Density-matrix bounds for H₃GeAsH₂ as the Ge–As bond stretches, (8e, 8o)

The model geometry is Cs, with these bond lengths in Å: Ge–As 2.43; Ge–H1 1.54; Ge–H2, Ge–H3 1.54; As–H4, As–H5 1.52. Angles: H1–Ge–As 113°, H2–Ge–As 108°, H4–As–Ge 92°. Dihedrals: H1–Ge–As–H4 46°, H2–Ge–As–H4 167°, H3–Ge–As–H4 −75°. From there Ge–As is set to r = 2.43, 2.9, 3.5, 4.1, 4.9 and 6.1 Å, the pieces moving rigidly. At each point H is the Coulomb Hamiltonian of 8 electrons in the 8 natural orbitals of a ¹A′ CASSCF/def2-SVP solution, with 31 inner orbitals (22 a′, 9 a″) kept full. This finite model is defined by its integrals in double precision, and its lower bounds say nothing about the continuum.

Orbitals at 2.43 Å (Cs labels; main atomic weights):
1 (a′): σ(Ge–As, Ge–H1); As 4p 36%, Ge 4p 21%, H1 1s 18%
2 (a′): σ(Ge–H1); H1 1s 34%, As 4p 26%, Ge 4p 20%
3 (a′): σ(Ge–As); As 4p 49%, Ge 4p 22%
4 (a″): σ(As–H); H4/H5 1s 54%, As 4p 45%
5 (a′): σ*(Ge–As, Ge–H1); As 4p 35%, Ge 4s 17%, H4/H5 1s 16%
6 (a″): σ*(As–H); As 4p 52%, H4/H5 1s 46%
7 (a′): σ*(Ge–As, Ge–H, As–H); H4/H5 1s 32%, As 4p 25%, As 4s 14%
8 (a′): σ*(Ge–As, Ge–H1); Ge 4p 50%, H1 1s 22%, non-valence 10%

E(r) is H's lowest singlet eigenvalue, in millihartree (mEh) from −4311.930 hartree. The correlation energy will mean its depth below the restricted Hartree–Fock solution of H that is reached from Φ, the closed-shell determinant of these orbitals with most weight in that state. How do the lower bounds hold up along this path, and do MP2 or coupled cluster fall below them?

Energy bounds are rounded outwards (lower ones down, upper ones up), and MP2, CCSD and CCSD(T) energies towards E. The bounds' gaps, and the percentages that follow, come from the printed numbers.

⟨H⟩ is linear in the one- and two-electron density matrices (the moments), so its minimum under conditions that every state obeys is a lower bound, here certified in interval arithmetic. The minimizing moments are called the optimum. With annihilators a, occupations n = a†a and their total N, ⟨B†B⟩ ≥ 0 for any linear combination B of monomials aa (D), a†a† (Q) or a†a (G). For aaa (T1) or a†aa (T2), the three-electron terms cancel in ⟨B†B + BB†⟩ ≥ 0. The moments are spin-invariant, and obey the sum rules ⟨X(N − 8)⟩ = ⟨XS_z⟩ = 0 for X = 1 or a†a.

Full CI gives the trial state Ψ (¹A′), which is numerically exact, so the gaps below are the lower bounds' own slack.
r | natural occupations | weight of Φ | correlation energy | E ≤
2.43 Å | 1.98 1.98 1.97 1.97 0.03 0.03 0.02 0.02 | 0.95 | 57.6 | −57.242
2.9 Å | 1.98 1.98 1.97 1.93 0.07 0.03 0.03 0.02 | 0.93 | 66.5 | −41.310
3.5 Å | 1.98 1.98 1.97 1.77 0.23 0.03 0.03 0.02 | 0.85 | 86.0 | −6.250
4.1 Å | 1.98 1.98 1.97 1.50 0.50 0.03 0.03 0.02 | 0.72 | 115 | 13.255
4.9 Å | 1.98 1.98 1.97 1.21 0.79 0.03 0.03 0.02 | 0.58 | 153 | 20.800
6.1 Å | 1.98 1.98 1.97 1.04 0.96 0.03 0.03 0.02 | 0.50 | 187 | 22.250

Lower bounds, with each gap as a share of the correlation energy:
r | DQ | DQG | DQG+T1 | DQG+T1+T2
2.43 Å | −125.8 (119%) | −61.01 (6.5%) | −57.804 (0.98%) | −57.263 (0.036%)
2.9 Å | −221.9 (272%) | −45.00 (5.5%) | −41.814 (0.76%) | −41.334 (0.036%)
3.5 Å | −355 (406%) | −9.91 (4.3%) | −6.733 (0.56%) | −6.270 (0.023%)
4.1 Å | −450 (403%) | 9.99 (2.8%) | 12.841 (0.36%) | 13.244 (0.0096%)
4.9 Å | −546 (370%) | 18.21 (1.7%) | 20.516 (0.19%) | 20.795 (0.0033%)
6.1 Å | −653 (361%) | 20.06 (1.2%) | 22.069 (0.097%) | 22.246 (0.0021%)
mean seconds | 0.1 | 0.2 | 0.6 | 4.4

Next is the DQG optimum, uncertified. An eigenvalue is the least value of a condition's mean square over B with coefficients of norm 1 (– if above −10⁻⁵).
r | DQG gap | largest difference from Ψ's occupations | T1 eigenvalue | T2 eigenvalue | gap closed by T1
2.43 Å | 3.768 | 0.0030 | −0.0037 | −0.0055 | 85%
2.9 Å | 3.69 | 0.0033 | −0.0043 | −0.0073 | 86%
3.5 Å | 3.66 | 0.0039 | −0.0057 | −0.0093 | 87%
4.1 Å | 3.265 | 0.010 | −0.0064 | −0.0093 | 87%
4.9 Å | 2.59 | 0.016 | −0.0062 | −0.010 | 89%
6.1 Å | 2.19 | 0.0087 | −0.0066 | −0.011 | 92%

At 2.43 Å, where the DQG gap is largest in mEh, Ψ has the leading weights |22220000⟩ 0.951, |22200200⟩ 0.0055, |22022000⟩ 0.0036 (digits are occupations of that point's natural orbitals, in order). The DQG optimum violates T1, for example on orbitals 4 [σ(As–H)], 5 [σ*(Ge–As, Ge–H1)], 6 [σ*(As–H)] and 7 [σ*(Ge–As, Ge–H, As–H)]. Take B₁ = a₆↑a₅↑a₄↑ and B₂ = a₇↑a₆↑a₄↑ (braces are anticommutators).
rounded mean of | Ψ | DQG
{B₁†, B₁} = n₄↑n₅↑n₆↑ + (1−n₄↑)(1−n₅↑)(1−n₆↑) = 1 − n₄↑ − n₅↑ − n₆↑ + n₄↑n₅↑ + n₄↑n₆↑ + n₅↑n₆↑ | 0.0039 | 0.0029
{B₂†, B₂} = n₄↑n₆↑n₇↑ + (1−n₄↑)(1−n₆↑)(1−n₇↑) | 0.0024 | 0.0023
{B₁†, B₂} = −[n₄↑n₆↑ − (1−n₄↑)(1−n₆↑)]a†₅↑a₇↑ = (1 − n₄↑ − n₆↑)a†₅↑a₇↑ | 0.0029 | 0.0032
In the last column the cross term's size exceeds the Cauchy–Schwarz limit √(0.0029×0.0023) = 0.0026. For B = B₁ − B₂, ⟨B†B + BB†⟩ = 0.0029 + 0.0023 − 2×0.0032 = −0.0012, against 0.0005 in Ψ. Alone, this 2×2 block gives E ≥ −60.99, closing 0.5% of the gap.

That optimum also violates T2, for example on orbitals 5 [σ*(Ge–As, Ge–H1)], 7 [σ*(Ge–As, Ge–H, As–H)] and 8 [σ*(Ge–As, Ge–H1)]. Take B₁ = a†₅↓a₈↑a₇↑ and B₂ = a†₈↓a₇↑a₅↑.
rounded mean of | Ψ | DQG
{B₁†, B₁} = (1−n₅↓)n₇↑n₈↑ + n₅↓(1−n₇↑)(1−n₈↑) = n₅↓ − n₅↓n₇↑ − n₅↓n₈↑ + n₇↑n₈↑ | 0.0095 | 0.0122
{B₂†, B₂} = n₅↑n₇↑(1−n₈↓) + (1−n₅↑)(1−n₇↑)n₈↓ | 0.0040 | 0.0021
{B₁†, B₂} = [n₇↑ + (1−n₇↑)]a†₈↑a†₈↓a₅↓a₅↑ = a†₈↑a†₈↓a₅↓a₅↑ | 0.0044 | 0.0062
In the last column the cross term's size exceeds the Cauchy–Schwarz limit √(0.0122×0.0021) = 0.0051. For B = B₁ − 2B₂, ⟨B†B + BB†⟩ = 0.0122 + 4×0.0021 − 4×0.0062 = −0.0042, against 0.0079 in Ψ. Alone, this 2×2 block gains next to nothing.

At 6.1 Å, Ψ has the leading weights |22220000⟩ 0.500, |22202000⟩ 0.460, |21120110⟩ 0.0061. The DQG optimum violates T1, for example on orbitals 1 [σ(Ge–H1)], 4 [σ(Ge–As)], 5 [σ*(Ge–As)] and 8 [σ*(Ge–H1)]. Take B₁ = a₈↑a₄↑a₁↑ and B₂ = a₈↑a₅↑a₁↑.
rounded mean of | Ψ | DQG
{B₁†, B₁} = n₁↑n₄↑n₈↑ + (1−n₁↑)(1−n₄↑)(1−n₈↑) = 1 − n₁↑ − n₄↑ − n₈↑ + n₁↑n₄↑ + n₁↑n₈↑ + n₄↑n₈↑ | 0.0000 | 0.0008
{B₂†, B₂} = n₁↑n₅↑n₈↑ + (1−n₁↑)(1−n₅↑)(1−n₈↑) | 0.0000 | −0.0007
{B₁†, B₂} = [n₁↑n₈↑ − (1−n₁↑)(1−n₈↑)]a†₄↑a₅↑ = −(1 − n₁↑ − n₈↑)a†₄↑a₅↑ | 0.0000 | 0.0024
The last column's −0.0007 for B₂ is already impossible, and the cross term makes it worse. For B = B₁ − B₂, ⟨B†B + BB†⟩ = 0.0008 − 0.0007 − 2×0.0024 = −0.0047, against 0.0000 in Ψ. Alone, this 2×2 block gives E ≥ 20.14, closing 3.7% of the gap.

MP2, CCSD (iterated from the CISD amplitudes) and CCSD(T) are floating-point values for the same H, on the restricted Hartree–Fock solution that Φ relaxes to. A value below a lower bound is marked with the first rung that shows it. Unmarked values lie above E.
r | HOMO–LUMO gap (hartree) | MP2 | CCSD | CCSD(T)
2.43 Å | 0.65 | −36.6 | −57.173 | −57.220
2.9 Å | 0.47 | −15.9 | −41.193 | −41.267
3.5 Å | 0.31 | 30.6 | −5.99 | −6.171
4.1 Å | 0.22 | 66.2 | 13.71 | 13.295
4.9 Å | 0.16 | 87.1 | 21.43 | 20.59 < DQG+T1+T2
6.1 Å | 0.10 | 75.8 | 22.97 | 21.68 < DQG+T1
CCSD(T) is below this H's exact energy at 4.9 Å and 6.1 Å, at 6.1 Å by at least 22.246 − 21.68 = 0.566 mEh (0.30% of the correlation energy).

One point's lower bound and another's upper bound enclose E(6.1 Å) − E(2.43 Å), which the trial energies put at 79.492.
conditions | at least | at most | width over that
DQG | 20.06 − (−57.242) = 77.302 | 22.250 − (−61.01) = 83.26 | 7.5%
DQG+T1 | 22.069 − (−57.242) = 79.311 | 22.250 − (−57.804) = 80.054 | 0.93%
DQG+T1+T2 | 22.246 − (−57.242) = 79.488 | 22.250 − (−57.263) = 79.513 | 0.031%
DQG proves that 2.43 Å is the lowest of these points in this orbital space, whereas DQ cannot rule out 2.9 Å, 3.5 Å, 4.1 Å, 4.9 Å or 6.1 Å.